Barta and Temple with polynomials for a linear-plus-quadratic potential in a ball

(a) A particle in the unit ball, with ψ = 0 on the boundary, has H = −∇² + V with V = −20r − 4r² (ħ²/2m = 1). E₀ is its lowest energy with angular momentum ℓ = 2. Enclose E₀.
(b) As in (a), with V = −30r − 4r².

Bounds are rounded outwards (lower ones down, upper ones up), the second level without V is rounded down, and energy variances are rounded up. Gaps and percentages come from the rounded numbers as printed.

(a) Writing ψ = r²Yf(r), with Y a spherical harmonic, makes f a radial function in 7 dimensions, with ∇²f = f″ + 6f′/r and weight r⁶.

If f > 0 inside, Barta's inequality gives E₀ ≥ inf U, where U = Hf/f.

For f = (1 − r)(1 − r/2) = 1 − 3r/2 + r²/2, Hf = 9/r − 7 − 20r + 26r² − 4r³ − 2r⁴, and
  r(2 − r)(1 − r)(U − 14) = 18 − 42r + 2r² + 38r³ − 8r⁴ − 4r⁵ = (r − 2/3)²[4r²(1 − r) + r(22 − 52r/3) + 21/2] + (1445/54)(r − 12/17)² ≥ 0
so E₀ ≥ 14.

For f = (1 − r)(1 + r/2 − r²) = 1 − r/2 − 3r²/2 + r³, Hf = 3/r + 21 − 44r + 6r² + 32r³ − 14r⁴ − 4r⁵, and
  r(2 + r − 2r²)(U − 84/5) = 6 + 72r/5 − 284r²/5 + 28r³/5 + 36r⁴ + 8r⁵ = r(r − 7/10)²(1694/25 + 236r/5 + 8r²) + (1867/125)(r − 5/8)² + (53/320 − 331r/2500) ≥ 0
so E₀ ≥ 84/5 = 16.8.

Without V the second level of this sector is j² > 82, with j the second zero of the Bessel function of order 5/2. As
  V + 24 = 24 − 20r − 4r² = (1 − r)(24 + 4r) ≥ 0
H's second level is E₁ ≥ 82 − 24 = 58 = ρ. If E₁ ≥ ρ, then (H − E₀)(H − ρ) ≥ 0, so a state of mean energy η < ρ and variance σ² gives Temple's bounds η − σ²/(ρ − η) ≤ E₀ ≤ η.

For f = 1 − 5r/3 + 2r²/3, (H − 19)f = 10/r − 85/3 + 35r/3 + 50r²/3 − 20r³/3 − 8r⁴/3. Averaging over the normalized measure, ⟨rⁿ⟩ = 7/(n + 7). Then
  ‖f‖² = ⟨1 − 10r/3 + 37r²/9 − 20r³/9 + 4r⁴/9⟩ = 1 − 35/12 + 259/81 − 14/9 + 28/99 = 29/3564
  (f, (H − 19)f) = ⟨10/r − 45 + 590r/9 − 65r²/3 − 80r³/3 + 176r⁴/9 − 16r⁶/9⟩ = 35/3 − 45 + 2065/36 − 455/27 − 56/3 + 112/9 − 112/117 = −5/1404
  ‖(H − 19)f‖² = ⟨100/r² − 1700/(3r) + 9325/9 − 2950r/9 − 2825r²/3 + 2140r³/3 + 820r⁴/3 − 2560r⁵/9 − 400r⁶/9 + 320r⁷/9 + 64r⁸/9⟩ = 140 − 5950/9 + 9325/9 − 10325/36 − 19775/27 + 1498/3 + 5740/33 − 4480/27 − 2800/117 + 160/9 + 448/135 = 23051/77220
so η = 19 + (−5/1404)/(29/3564) = 6998/377 and σ² = (23051/77220)/(29/3564) − (165/377)² < 36.5. Thus E₀ ≥ 6998/377 − 36.5/(58 − 6998/377) > 17.63.

So 17.63 ≤ E₀ ≤ 18.57, a gap of 2.8% of the kinetic energy (33.4). Numerically (uncertified) E₀ ≈ 18.276. On the same scale the lower bounds 14.00, 16.80 and 17.63 miss it by 13%, 4.4% and 1.9%, and the upper by 0.88%.

(b) For f = (1 − r)(1 − 2r/3) = 1 − 5r/3 + 2r²/3, Hf = 10/r − 28/3 − 30r + 46r² − 40r³/3 − 8r⁴/3, and
  r(1 − r)(3 − 2r)(U − 7) = 30 − 49r − 55r² + 124r³ − 40r⁴ − 8r⁵ = (r − 3/4)²[(1 − r)(19/2 + 60r + 8r²) + 5735/288] + (5929/288)(r − 249/308)² ≥ 0
so E₀ ≥ 7.

For f = (1 − r)(1 + r − 7r²/5) = 1 − 12r²/5 + 7r³/5, Hf = 168/5 − 318r/5 − 4r² + 72r³ − 162r⁴/5 − 28r⁵/5, and
  (5 + 5r − 7r²)(U − 121/12) = 1411/12 − 2405r/12 − 1193r²/12 + 190r³ + 28r⁴ = (r − 3/4)²(33/14 + 232r + 28r²) + (4840/21)(r − 125/176)² ≥ 0
so E₀ ≥ 121/12 > 10.08.

As
  V + 34 = 34 − 30r − 4r² = (1 − r)(34 + 4r) ≥ 0
H's second level is E₁ ≥ 82 − 34 = 48 = ρ.

For f = 1 − 5r/3 + 2r²/3, (H − 12)f = 10/r − 64/3 − 10r + 38r² − 40r³/3 − 8r⁴/3. Averaging over the normalized measure, ⟨rⁿ⟩ = 7/(n + 7). Then
  ‖f‖² = ⟨1 − 10r/3 + 37r²/9 − 20r³/9 + 4r⁴/9⟩ = 1 − 35/12 + 259/81 − 14/9 + 28/99 = 29/3564
  (f, (H − 12)f) = ⟨10/r − 38 + 290r/9 + 364r²/9 − 250r³/3 + 404r⁴/9 − 40r⁵/9 − 16r⁶/9⟩ = 35/3 − 38 + 1015/36 + 2548/81 − 175/3 + 2828/99 − 70/27 − 112/117 = 17/46332
  ‖(H − 12)f‖² = ⟨100/r² − 1280/(3r) + 2296/9 + 3560r/3 − 1788r² − 2200r³/9 + 16420r⁴/9 − 960r⁵ − 224r⁶/9 + 640r⁷/9 + 64r⁸/9⟩ = 140 − 4480/9 + 2296/9 + 3115/3 − 4172/3 − 1540/9 + 114940/99 − 560 − 1568/117 + 320/9 + 448/135 = 7169/19305
so η = 12 + (17/46332)/(29/3564) = 4541/377 and σ² = (7169/19305)/(29/3564) − (17/377)² < 45.7. Thus E₀ ≥ 4541/377 − 45.7/(48 − 4541/377) > 10.77.

So 10.77 ≤ E₀ ≤ 12.05, a gap of 3.8% of the kinetic energy (33.7). Numerically (uncertified) E₀ ≈ 11.581. On the same scale the lower bounds 7.00, 10.08 and 10.77 miss it by 14%, 4.5% and 2.4%, and the upper by 1.4%.